Two qubits with antisymmetric exchange, and one mode with tilted coupling

With Pauli matrices X, Y, Z and an untruncated oscillator a, in units of a's quantum,
H = Z₁ + 2Z₂ + X₁Z₂ − Z₁X₂ + a†a + (0.5(X₁ + X₂) + 0.25(Z₁ + Z₂))(a + a†).
Bound the ground energy E from below, by sums of squares and by constraints on the ground state's moments.

Bounds are rounded outwards (lower ones down, upper ones up). Gaps and percentages come from the printed numbers, unless stated otherwise.

H is real. A Ritz state with up to 10 quanta gives E ≤ −3.94340744, which is S ≈ 0.293 below the uncoupled level at −3.650. Dropping the square A†A with A = 0.5(X₁ + X₂) + 0.25(Z₁ + Z₂) + a leaves −0.625 + Z₁ + 2Z₂ − 0.5X₁X₂ + 0.75X₁Z₂ − 1.25Z₁X₂ − 0.125Z₁Z₂, so E ≥ −4.3601, a gap of 1.4 S.

Any other squares A†A may be dropped too, if what remains acts on the qubits alone. Letting A combine a, a† and qubit operators of the same symmetry gives −3.9536, closing 98% of that gap. Further terms in A, the best pair first, with the runners-up in brackets:
X₁a and X₁a†: −3.94369, 99.9% closed (in their place, the pair with X₁Z₂a would reach about −3.94466 and that with X₁X₂a −3.94810).

Pruned and rounded, such a certificate is H = R + Σ Qᵢⱼvᵢ†vⱼ, with Q positive semidefinite and given by its lower triangle:
v = (X₁, iY₁, Z₁, X₂, iY₂, Z₂, iX₁Y₂, iY₁X₂, a, a†),
Q = [0.601; −0.477, 0.39; 0.144, −0.09, 0.118; 0.317, −0.277, −0.017, 0.672; −0.212, 0.2, 0.061, −0.52, 0.428; 0.179, −0.125, 0.099, 0.042, 0.006, 0.095; −0.262, 0.218, −0.033, −0.218, 0.165, −0.059, 0.133; 0.228, −0.19, 0.029, 0.189, −0.144, 0.051, −0.114, 0.101; 0.294, −0.178, 0.247, 0.34, −0.135, 0.22, −0.107, 0.093, 0.901; 0.206, −0.178, 0.003, 0.16, −0.135, 0.03, −0.107, 0.093, 0, 0.099].
Expanding reproduces H's terms with oscillators, here up to adjoints:
X₁a: 0.294 + 0.206 = 0.5
Z₁a: 0.247 + 0.003 = 0.25
X₂a: 0.34 + 0.16 = 0.5
Z₂a: 0.22 + 0.03 = 0.25
a†a: 0.901 + 0.099 = 1
iY₁a: 0.178 − 0.178 = 0
iY₂a: 0.135 − 0.135 = 0
iX₁Y₂a: 0.107 − 0.107 = 0
iY₁X₂a: −0.093 + 0.093 = 0
What remains is R = −2.637 − 0.15X₁ + 0.046Z₁ + 0.368X₂ + 0.96Z₂ − 0.574X₁X₂ + 0.206X₁Z₂ − 0.364Y₁Y₂ − 0.51Z₁X₂ + 0.03Z₁Z₂, whose lowest eigenvalue gives E ≥ −3.984. This short version closes 90% of the first gap.

Allowing every A that is linear in the oscillator is the same as minimizing ⟨H⟩ over moments of degree 2 with all ⟨A†A⟩ ≥ 0, and gives −3.9434116. An eigenstate also has ⟨[H, O]⟩ = 0, which that optimum violates. Of the most violated cases, these four gain most, with shares from unrounded bounds:
[H, Z₂a] = −0.25 − 0.5iY₂ − 0.5X₁Z₂ − 0.25Z₁Z₂ − Z₂a + 2iZ₁Y₂a − i(Y₂a² + Y₂a†a) has the mean 8.0e-4. Imposed alone, it closes 6.1% of what is left.
[H, X₁Z₂a] = −0.25X₁ − 0.5Z₂ − 0.5iX₁Y₂ + 0.25iY₁Z₂ − X₁Z₂a + 2iY₁Z₂a − i(X₁Y₂a² + X₁Y₂a†a) + 0.5i(Y₁Z₂a² + Y₁Z₂a†a) has the mean −7.3e-4. Imposed alone, it closes 3.8% of what is left.
[H, Z₁a] = −0.25 − 0.5iY₁ − 0.5Z₁X₂ − 0.25Z₁Z₂ − Z₁a − 2iY₁Z₂a − i(Y₁a² + Y₁a†a) has the mean 2.8e-4. Imposed alone, it closes 1.3% of what is left.
[H, iY₂a] = 0.25X₂ − 0.5Z₂ − 0.5iX₁Y₂ − 0.25iZ₁Y₂ + 4X₂a − iY₂a + 2(X₁X₂a + Z₁Z₂a) + 0.5(X₂a² + X₂a†a) − Z₂a² − Z₂a†a has the mean 8.3e-4. Imposed alone, it closes under 1% of what is left.
A ground state has ⟨O†[H, O]⟩ ≥ 0 as well, since O cannot lower its energy. One case limits the fourth moment:
O = a²: ⟨X₁a†²a + X₂a†²a + 0.5(Z₁a†²a + Z₂a†²a) + 2a†²a²⟩ ≤ 0.

In the table O runs over the products whose commutator fits the degree, and ⟨Oᵢ†[H, Oⱼ]⟩ is a positive matrix. A row keeps the bound from a subset of its constraints if that came out higher.
constraints | moments | lower bound | gap/S | time
degree 2: squares | 51 | −3.9434116 | 1.4e-5 | 10 ms
and [H, O] | 51 | −3.94340747 | 1.0e-7 | 10 ms
and O†[H, O] | 51 | −3.94340747 | 1.0e-7 | 20 ms
degree 4: squares alone | 125 | −3.9434116 | 1.4e-5 | 20 ms
and O†[H, O] for O = a² | 125 | −3.94340809 | 2.2e-6 | 30 ms
and [H, O] | 125 | −3.94340746 | 6.8e-8 | 40 ms
and O†[H, O] | 125 | −3.94340746* | 6.8e-8 | 0.1 s
*Proved, but the solver was too inaccurate to tell whether these constraints give more.
Squares of degree 4 alone gain nothing, as their quartic terms cannot cancel. The solver's residuals are bounded with the ground state's ‖aᵏψ‖ ≤ 1.5ᵏ, which follows from taking those powers for O. Maximizing ⟨H⟩ under the last row's constraints gives E ≤ −3.9434073 with no trial state.

With ⟨H⟩ held below the Ritz bound, the sixth row encloses these moments of the equal mixture of ground states:
moment | first row's optimum (uncertified) | proved
⟨Z₁⟩ | −0.870 | [−0.8696, −0.8695]
⟨Z₂⟩ | −0.809 | [−0.8087, −0.8086]
⟨X₁Z₂⟩ | −0.356 | [−0.3556, −0.3555]
⟨Z₁X₂⟩ | 0.564 | [0.5644, 0.5645]
⟨X₁a⟩ | −0.039 | [−0.0389, −0.0388]
⟨Z₁a⟩ | −0.550 | [−0.5500, −0.5499]
⟨X₂a⟩ | −0.373 | [−0.3733, −0.3732]
⟨Z₂a⟩ | −0.395 | [−0.3948, −0.3947]
⟨a²⟩ | 0.442 | [0.4421, 0.4422]